A waveguide of width 5 with two bulges

x | 0 | 3 | 5 | 6 | 7 | 11 | 14 | 16 | 19
ceiling | 5 | 6 | 5 | 6 | 5 | 4 | 5 | 4 | 5
floor | 0 | −1 | 0 | −1 | 0 | 1 | 0 | 1 | 0

Two hard walls run straight between these heights, and level beyond them. Bound the eigenvalues λₙ of −∇² below the continuum.

Bounds are rounded outwards (lower ones down, upper ones up). Gaps and percentages come from the printed numbers.

The continuum's edge is π²/25 = 0.3947842. A cross-section of width w costs at least V = π²/w², so the lowest level of −f″ + Vf is a lower bound. Trial states f(x) times the local transverse ground state instead see W = V + (π²(a² + ab + b²)/3 + (a − b)²/4)/w², where a and b are the floor's and ceiling's slopes. So every level of −f″ + Wf is an upper bound (Born–Huang).

x | w | a, b | Ww²
0 to 3 | 5 to 7 | −1/3, 1/3 | 28π²/27 + 1/9 = 10.35
3 to 5 | 7 to 5 | 1/2, −1/2 | 13π²/12 + 1/4 = 10.94
5 to 6 | 5 to 7 | −1, 1 | 4π²/3 + 1 = 14.16
6 to 7 | 7 to 5 | 1, −1 | 4π²/3 + 1 = 14.16
7 to 11 | 5 to 3 | 1/4, −1/4 | 49π²/48 + 1/16 = 10.14
11 to 14 | 3 to 5 | −1/3, 1/3 | 28π²/27 + 1/9 = 10.35
14 to 16 | 5 to 3 | 1/2, −1/2 | 13π²/12 + 1/4 = 10.94
16 to 19 | 3 to 5 | −1/3, 1/3 | 28π²/27 + 1/9 = 10.35

At the energy edge − κ², the solution that decays on the left starts with f′/f = κ. By Sturm, a level lies lower exactly if f has a node or ends with f′/f < −κ. In unit steps, integrate with each step's least V at κ = 0.31, and with its largest W at κ = 0. The integration carries unrounded values.

to x | w there | least V | f′/f | largest W | f′/f
1 | 17/3 | 0.307 | 0.243 | 0.414 | 0.019
2 | 19/3 | 0.246 | 0.152 | 0.322 | −0.054
3 | 7 | 0.201 | 0.045 | 0.258 | −0.210
4 | 6 | 0.201 | −0.053 | 0.304 | −0.387
5 | 5 | 0.274 | −0.083 | 0.438 | −0.558
6 | 7 | 0.201 | −0.200 | 0.566 | −0.839
7 | 5 | 0.201 | −0.379 | 0.566 | −3.282
8 | 9/2 | 0.395 | −0.453 | 0.501 | node
9 | 4 | 0.487 | −0.480 | 0.634 | –
10 | 7/2 | 0.617 | −0.339 | 0.828 | –
11 | 3 | 0.806 | 0.136 | 1.126 | –
12 | 11/3 | 0.734 | 0.463 | 1.150 | –
13 | 13/3 | 0.526 | 0.471 | 0.770 | –
14 | 5 | 0.395 | 0.387 | 0.551 | –
15 | 4 | 0.395 | 0.349 | 0.684 | –
16 | 3 | 0.617 | 0.484 | 1.216 | –
17 | 11/3 | 0.734 | 0.608 | 1.150 | –
18 | 13/3 | 0.526 | 0.523 | 0.770 | –
19 | 5 | 0.395 | 0.409 | 0.551 | –

The first ends above −0.31 with no node, so no level is below 0.2986. The second has a node, so a level lies below the edge. These and finer steps give these levels, where with V only the first is a bound:

step | levels with V | with W
1 | 0.2997 | 0.394065
1/4 | 0.3281 | 0.3747
1/32 | 0.3370 | 0.3668

Cutting off a lead 1.5 widths down with a Robin wall of coefficient κ leaves a tail that costs at least its threshold minus κ². So λₙ is at least the smaller of that and the cut region's n-th level, which finite elements bound by Lehmann–Goerisch. The same functions, with tails that decay at the rate κ, give upper bounds. Binding is the edge minus the upper bound.

n | κ | lower | upper | binding/edge | gap/binding
1 | 0.2052 | 0.35249 | 0.35262 | 10.7% | 0.31%

Neumann cuts at x = 0 and 19 leave level 2 at or above 0.5630, so exactly one level lies below the edge. Of the binding energy of λ₁, in steps of 1/32, V gives 137%, and W gives 66%.